Two-electron density-matrix bounds for singlet BeP⁻ at 3.2 Å, (8e, 8o)

The bond is stretched from 1.86 to 3.2 Å. H is the Coulomb Hamiltonian of 8 electrons in the 8 natural orbitals of a ¹A₁ CASSCF/cc-pVTZ solution, with 6 inner orbitals (4 a₁, 1 b₁, 1 b₂) kept full. This finite model is defined by its integrals in double precision, and its lower bounds say nothing about the continuum.

Orbitals (C2v labels; main atomic weights):
1 (a₁): P 3sσ
2 (a₁): σ on P; P 3p 86%
3 (a₁): Be 2sσ
4 (b₁), 5 (b₂): P 3pπ
6 (b₁), 7 (b₂): Be 2pπ
8 (a₁): σ*; Be 2p 71%, P 3p 10%, non-valence 16%

The determinant Φ with occupations |22220000⟩ lies at −355.2204 hartree. E is H's lowest singlet eigenvalue, in millihartree (mEh) from there, and −E will be called the correlation energy. How closely does each positivity condition bound E, and what does it forbid?

Energy bounds are rounded outwards (lower ones down, upper ones up). The gaps and percentages that follow come from the printed numbers, and are rounded down where marked ≥.

⟨H⟩ is linear in the one- and two-electron density matrices (the moments), so its minimum under conditions that every state obeys is a lower bound, here certified in interval arithmetic. The minimizing moments are called the optimum. With annihilators a, occupations n = a†a and their total N, ⟨B†B⟩ ≥ 0 for any linear combination B of monomials aa (D), a†a† (Q) or a†a (G). For aaa (T1) or a†aa (T2), the three-electron terms cancel in ⟨B†B + BB†⟩ ≥ 0. The moments are spin-invariant, and obey the sum rules ⟨X(N − 8)⟩ = ⟨XS_z⟩ = 0 for X = 1 or a†a. So the 8 electrons form 10 singlet and 18 triplet pairs, as do the 8 holes. The 352 distinct moments fill blocks of these sizes.
operators | A₁ | A₂ | B₁ | B₂
D, Q, spin 0 | 16 | 4 | 8 | 8
D, Q, spin 1 | 8 | 4 | 8 | 8
G, spin 0 | 24 | 8 | 16 | 16
G, spin 1 | 24 | 8 | 16 | 16
T1, spin 1/2 | 52 | 32 | 42 | 42
T1, spin 3/2 | 12 | 16 | 14 | 14
T2, spin 1/2 | 160 | 96 | 128 | 128
T2, spin 3/2 | 64 | 48 | 56 | 56

Full CI (492 ¹A₁ functions) gives a state Ψ with the leading weights |22220000⟩ 0.450, |22202000⟩ 0.450, |22002200⟩ 0.020, |22020020⟩ 0.020, |22020200⟩ 0.020, |22002020⟩ 0.020 and occupations 1.999, 1.970, 1.831, 1.000, 1.000, 0.083, 0.083, 0.033. With such a weight, Φ may lie well above the Hartree–Fock determinant, which would make relative gaps look smaller. Another singlet lies only about 10 mEh higher, so an optimum may resemble a mixture of states more than Ψ. Ψ proves E ≤ −67.518 and is numerically exact, so a lower bound's gap to that is its own slack. Among cheaper upper bounds, CISD (49 functions) gives −55.1, CISDT (153 functions) gives −55.6 and CISDTQ (339 functions) gives −66.84.

In the ladder, Pauli caps each spin orbital at one electron. An eigenvalue is the least value of a condition's mean square over B with coefficients of norm 1, and the last column has those below −10⁻⁵ of the next two conditions, at each optimum.
conditions | E ≥ | gap | gap over −E | seconds | eigenvalues
D | −3055 | 2987.482 | 4425% | 0.08 | Q −2.9, G −12
D+Pauli | −2024 | 1956.482 | 2898% | 0.09 | Q −1.0, G −5.4
DQ | −1269 | 1201.482 | 1779% | 0.1 | G −3.0, T1 −0.50
DG | −124.0 | 56.482 | 84% | 0.2 | Q −0.35, T1 −0.35
DQG | −82.19 | 14.672 | 22% | 0.2 | T1 −0.036, T2 −0.047
DQG+T1 | −77.72 | 10.202 | 15% | 0.4 | T2 −0.032
DQG+T2 | −68.284 | 0.766 | 1.1% | 2.4 | T1 −0.0018
DQG+T1+T2 | −68.231 | 0.713 | 1.1% | 2.7 | –

D alone lets orbital 1 [P 3sσ] hold 3.94 electrons, and Pauli closes 35% of the D gap.

The D+Pauli optimum violates Q, for example on orbital 1 [P 3sσ]. For B = a†₁↑a†₁↓, B†B = (1−n₁↑)(1−n₁↓) = 1 − n₁↑ − n₁↓ + n₁↑n₁↓ has the mean 0.001 in Ψ, but −0.978 in that optimum. In all, Q closes 39% of the D+Pauli gap. Imposing this inequality alone gives E ≥ −1867, or 21% of the gain from Q.

The DQ optimum violates G, for example on orbitals 5 [P 3pπ] and 7 [Be 2pπ]. For B = a†₅↑a₇↓, B†B = (1−n₅↑)n₇↓ = n₇↓ − n₅↑n₇↓ has the mean 0.021 in Ψ, but −1.449 in that optimum. In all, G closes 99% of the DQ gap. Imposing this inequality alone gives E ≥ −1226, or 3.6% of the gain from G. All of G on these 2 orbitals gives E ≥ −1206, or 5.3% of that gain.

The DG optimum violates Q, for example on orbitals 2 [σ on P] and 4, 5 [P 3pπ]. Take B₁ = a†₄↑a†₄↓, B₂ = a†₅↑a†₅↓ and B₃ = a†₂↑a†₂↓.
rounded mean of | Ψ | DG
B₁†B₁ = (1−n₄↑)(1−n₄↓) = 1 − n₄↑ − n₄↓ + n₄↑n₄↓ | 0.499 | 0.276
B₂†B₂ = (1−n₅↑)(1−n₅↓) = 1 − n₅↑ − n₅↓ + n₅↑n₅↓ | 0.499 | 0.276
B₃†B₃ = (1−n₂↑)(1−n₂↓) = 1 − n₂↑ − n₂↓ + n₂↑n₂↓ | 0.014 | 0.082
B₁†B₂ = a₄↓a₄↑a†₅↑a†₅↓ = a†₅↑a†₅↓a₄↓a₄↑ | −0.498 | −0.354
B₁†B₃ = a₄↓a₄↑a†₂↑a†₂↓ = a†₂↑a†₂↓a₄↓a₄↑ | 0.000 | −0.195
B₂†B₃ = a₅↓a₅↑a†₂↑a†₂↓ = a†₂↑a†₂↓a₅↓a₅↑ | 0.000 | −0.195
For B = B₁ + B₂ + B₃, the last column gives ⟨B†B⟩ = 0.276 + 0.276 + 0.082 − 2×0.354 − 2×0.195 − 2×0.195 = −0.854, against 0.016 in Ψ. In all, Q closes 74% of the DG gap. Imposing this 3×3 block alone gives E ≥ −113.1, or 26% of the gain from Q. All of Q on these 3 orbitals gives E ≥ −112.9, or 27% of that gain.

The DQG optimum violates T1, for example on orbitals 4, 5 [P 3pπ] and 6, 7 [Be 2pπ]. Take B₁ = a₆↑a₅↓a₅↑, B₂ = a₆↑a₄↓a₄↑ and B₃ = a₇↑a₅↓a₄↑ (braces are anticommutators).
rounded mean of | Ψ | DQG
{B₁†, B₁} = n₅↑n₅↓n₆↑ + (1−n₅↑)(1−n₅↓)(1−n₆↑) = 1 − n₅↑ − n₅↓ − n₆↑ + n₅↑n₅↓ + n₅↑n₆↑ + n₅↓n₆↑ | 0.499 | 0.363
{B₂†, B₂} = n₄↑n₄↓n₆↑ + (1−n₄↑)(1−n₄↓)(1−n₆↑) | 0.498 | 0.270
{B₃†, B₃} = n₄↑n₅↓n₇↑ + (1−n₄↑)(1−n₅↓)(1−n₇↑) | 0.002 | 0.024
{B₁†, B₂} = [n₆↑ + (1−n₆↑)]a†₅↑a†₅↓a₄↓a₄↑ = a†₅↑a†₅↓a₄↓a₄↑ | −0.498 | −0.276
{B₁†, B₃} = [n₅↓ + (1−n₅↓)]a†₅↑a†₆↑a₇↑a₄↑ = a†₅↑a†₆↑a₇↑a₄↑ | 0.001 | −0.054
{B₂†, B₃} = [n₄↑ + (1−n₄↑)]a†₄↓a†₆↑a₇↑a₅↓ = a†₄↓a†₆↑a₇↑a₅↓ | −0.001 | 0.000
For B = B₁ + B₂ + 2B₃, the last column gives ⟨B†B + BB†⟩ = 0.363 + 0.270 + 4×0.024 − 2×0.276 − 4×0.054 + 4×0.000 = −0.039, against 0.009 in Ψ. In all, T1 closes 30% of the DQG gap. Imposing this 3×3 block alone gains next to nothing. All of T1 on these 4 orbitals gives E ≥ −81.99, or 4.5% of the gain from T1.

The DQG optimum violates T2, for example on orbitals 5 [P 3pπ] and 6, 7 [Be 2pπ]. Take B₁ = a†₇↓a₆↑a₅↑ and B₂ = a†₆↓a₇↑a₅↑.
rounded mean of | Ψ | DQG
{B₁†, B₁} = n₅↑n₆↑(1−n₇↓) + (1−n₅↑)(1−n₆↑)n₇↓ = n₇↓ + n₅↑n₆↑ − n₅↑n₇↓ − n₆↑n₇↓ | 0.042 | 0.095
{B₂†, B₂} = n₅↑(1−n₆↓)n₇↑ + (1−n₅↑)n₆↓(1−n₇↑) | 0.041 | 0.001
{B₁†, B₂} = −[n₅↑ + (1−n₅↑)]a†₆↑a†₆↓a₇↓a₇↑ = −a†₆↑a†₆↓a₇↓a₇↑ | −0.040 | −0.043
In the last column the cross term's size exceeds the Cauchy–Schwarz limit √(0.095×0.001) = 0.010. For B = B₁ + 2B₂, ⟨B†B + BB†⟩ = 0.095 + 4×0.001 − 4×0.043 = −0.073, against 0.046 in Ψ. In all, T2 closes 95% of the DQG gap. Imposing this 2×2 block alone gives E ≥ −82.10, or 0.6% of the gain from T2. All of T2 on these 3 orbitals gives E ≥ −82.03, or 1.2% of that gain.

The DQG+T1 optimum violates T2, for example on orbitals 4, 5 [P 3pπ] and 6, 7 [Be 2pπ]. Take B₁ = a†₇↓a₆↑a₅↑, B₂ = a†₆↓a₇↑a₅↑ and B₃ = a†₇↓a₇↑a₄↑.
rounded mean of | Ψ | DQG+T1
{B₁†, B₁} = n₅↑n₆↑(1−n₇↓) + (1−n₅↑)(1−n₆↑)n₇↓ = n₇↓ + n₅↑n₆↑ − n₅↑n₇↓ − n₆↑n₇↓ | 0.042 | 0.068
{B₂†, B₂} = n₅↑(1−n₆↓)n₇↑ + (1−n₅↑)n₆↓(1−n₇↑) | 0.041 | 0.020
{B₃†, B₃} = n₄↑n₇↑(1−n₇↓) + (1−n₄↑)(1−n₇↑)n₇↓ | 0.001 | 0.017
{B₁†, B₂} = −[n₅↑ + (1−n₅↑)]a†₆↑a†₆↓a₇↓a₇↑ = −a†₆↑a†₆↓a₇↓a₇↑ | −0.040 | −0.040
{B₁†, B₃} = [(1−n₇↓) + n₇↓]a†₅↑a†₆↑a₇↑a₄↑ = a†₅↑a†₆↑a₇↑a₄↑ | 0.001 | −0.040
{B₂†, B₃} = −[n₇↑ + (1−n₇↑)]a†₅↑a†₇↓a₆↓a₄↑ = −a†₅↑a†₇↓a₆↓a₄↑ | 0.001 | −0.009
For B = B₁ + B₂ + B₃, the last column gives ⟨B†B + BB†⟩ = 0.068 + 0.020 + 0.017 − 2×0.040 − 2×0.040 − 2×0.009 = −0.073, against 0.008 in Ψ. In all, T2 closes 93% of the DQG+T1 gap. Imposing this 3×3 block alone gives E ≥ −77.17, or 5.8% of the gain from T2. All of T2 on these 4 orbitals gives E ≥ −76.79, or 9.8% of that gain.

The optima's moments, here and above, are uncertified. In this selection, n with no arrow counts both spins.
rounded mean of | Ψ | DQG+T1+T2 | DQG+T1 | DQG | DQ
n₁ | 1.999 | 1.997 | 1.987 | 1.983 | 1.000
n₂ | 1.970 | 1.944 | 1.733 | 1.671 | 1.000
n₃ | 1.831 | 1.809 | 1.691 | 1.659 | 1.000
n₄, n₅ | 1.000 | 1.016 | 1.139 | 1.177 | 1.000
n₆, n₇ | 0.083 | 0.090 | 0.128 | 0.135 | 1.000
n₈ | 0.033 | 0.037 | 0.055 | 0.062 | 1.000
a†₅↑a†₅↓a₄↓a₄↑ | −0.498 | −0.475 | −0.321 | −0.276 | 0.051
a†₆↑a†₆↓a₃↓a₃↑ | −0.192 | −0.189 | −0.178 | −0.179 | −0.062
a†₈↑a†₈↓a₂↓a₂↑ | −0.116 | −0.114 | −0.116 | −0.117 | −0.477

So −68.231 ≤ E ≤ −67.518. CISD provably holds at least 55.1/82.19 ≥ 67.0% of the correlation energy by DQG, and 55.1/68.231 ≥ 80.7% by DQG+T1+T2.